A lower bound from overlapping impurity models for an acyclic C₁₂H₁₄ hydrocarbon in the Hubbard model

The molecule is C₁₂H₁₄, with the SMILES C=CC(=C)C=CC=C(C=C)C=C. Its 12 carbons, numbered in that order, have one π orbital each, and the 11 bonds are 1–2–3–4, 5–6–7–8–9–10, 11–12, 3–5 and 8–11. The Hamiltonian is H = −t Σ hᵢⱼ + U Σ nᵢ↑nᵢ↓, where hᵢⱼ = Σσ (c†ᵢσ cⱼσ + h.c.) hops along a bond. Here t = 1 and U = 2, so energies are in units of t.

We bound E₀, the lowest energy of this finite lattice model with 12 π electrons, by writing H as small impurity models plus free electrons.

Bounds are rounded outwards (lower ones down, upper ones up). Gaps and their percentages come from the printed numbers.

The Hückel levels are ±2.082, ±1.886, ±1.233, ±1, ±0.712 and ±0.290, so 12 free electrons close a shell below a gap of 0.580. The best determinant found, which breaks spin symmetry with |n↑ − n↓| up to 0.63, gives −8.552 and a Lanczos vector of spin 0 over 853,776 determinants gives E₀ ≤ −9.479. The difference, 0.927, serves as the correlation energy.

Let P be the spin-summed density matrix of free electrons at a temperature τ. For τ = 0.5, the best of seven tried for single atoms, the chemical potential is 0.00 and the occupations, each rounded from its full value, are 1.97, 1.96, 1.84, 1.76, 1.61, 1.28, 0.72, 0.39, 0.24, 0.16, 0.04 and 0.03. In P, atom i is tied to just one other orbital, its bath fᵢ ∝ Σ Pᵢⱼcⱼ over j ≠ i. Since 2n↑n↓ = (n − 1)² + (n − 1), we take from H, for each atom, the two-orbital piece (nᵢ − 1)² − vΣσ(c†ᵢσfᵢσ + h.c.), with fᵢ normalized. What remains has no interaction, and the lowest energies of all the parts add up to a lower bound, although the fᵢ overlap. A piece's lowest energy is 0.5 − √(0.25 + 4v²). Below, fᵢ is row i of 100P, rounded and without its smallest entries, for the first of the equivalent atoms; v is tuned; and the slack is the piece's mean in the symmetry-averaged trial state less its bound.

atoms | fᵢ ∝ | v | energy ≥ | slack
1 | 67c₂ − 12c₄ − 9c₅ | 0.39 | −0.4265 | 0.029
2 | 67c₁ + 46c₃ − 7c₆ | 0.58 | −0.7632 | 0.044
3 | 58c₄ + 48c₅ + 46c₂ − 8c₇ | 0.64 | −0.8742 | 0.073
4 | 58c₃ − 12c₁ − 10c₆ | 0.27 | −0.2360 | 0.076
5 | 57c₆ + 48c₃ − 9c₁ − 8c₈ | 0.43 | −0.4948 | 0.101
6 | 57c₅ + 57c₇ − 10c₄ − 8c₉ − 8c₁₁ − 7c₂ | 0.57 | −0.7449 | 0.074
7 | 57c₆ + 50c₈ − 10c₁₀ − 10c₁₂ − 8c₃ | 0.43 | −0.4948 | 0.091
8 | 50c₇ + 48c₉ + 48c₁₁ − 8c₅ | 0.49 | −0.6002 | 0.111
9, 11 | 67c₁₀ + 48c₈ − 9c₁₂ − 8c₆ | 0.63 | −0.8556 | 0.046
10, 12 | 67c₉ − 10c₇ − 9c₁₁ | 0.38 | −0.4098 | 0.052

The 12 pieces add up to at least −7.1654. H's one-body matrix less theirs has eigenvalues e = ±0.873, ±0.622, ±0.130, ±0.008, ±0.003 and ±0.00003, and the remainder is Σ e(n − 1) over those orbitals. With 12 electrons Σ e(n − 1) is at least −3.273, so E₀ ≥ −3.273 − 7.1654 = −10.4384. The 12 pieces' slacks add up to 0.795, which is 83% of the 0.9594 between this and the upper bound. The pieces take so much hopping that the gap at the Fermi level shrinks from 0.580 to almost nothing in the remainder.

With P unrounded, τ sets how far the baths reach. A piece can also be a bond with its baths (orthogonalized to it and each other), any one-body terms and tuned shares of U. Each bound is found and verified in about 0.1 s for atoms and 0.7 s for bonds, and gaps are shares of the correlation energy.

τ | neighbours' share of Σ Pᵢⱼ², i ≠ j | E₀ ≥ from 12 atoms | gap | E₀ ≥ from 11 bonds | gap
0.1 | 87% | −11.012 | 165% | −9.821 | 37%
0.2 | 91% | −10.696 | 131% | −9.848 | 40%
0.3 | 94% | −10.518 | 112% | −9.837 | 39%
0.5 | 97% | −10.443 | 104% | −9.767 | 31%
0.7 | 99% | −10.518 | 112% | −9.739 | 28%
1 | 99.5% | −10.663 | 128% | −9.770 | 31%
2 | >99.9% | −10.882 | 151% | −9.866 | 42%

At τ = 0.7, the 12 connected triples with their baths (up to six orbitals, 26 s) give E₀ ≥ −9.599, a gap of 13%. Without baths, the bounds and gaps are −14.405 (531%) for atoms, −12.296 (304%) for bonds, −10.609 (122%) for triples and −9.990 (55%) for connected sets of four. At best, −9.599 ≤ E₀ ≤ −9.479. At other U, the best of those temperatures give:

U | best determinant | E₀ ≤ | τ | E₀ ≥ from atoms | gap | τ | E₀ ≥ from bonds | gap
0.5 | −12.904 | −12.972 | 0.1 | −13.138 | 244% | 0.1 | −13.002 | 44%
1 | −11.404 | −11.675 | 0.3 | −12.119 | 164% | 0.1 | −11.773 | 36%
4 | −5.131 | −6.481 | 1 | −7.968 | 110% | 1 | −6.833 | 26%
8 | −2.703 | −3.710 | 2 | −5.030 | 131% | 2 | −3.987 | 28%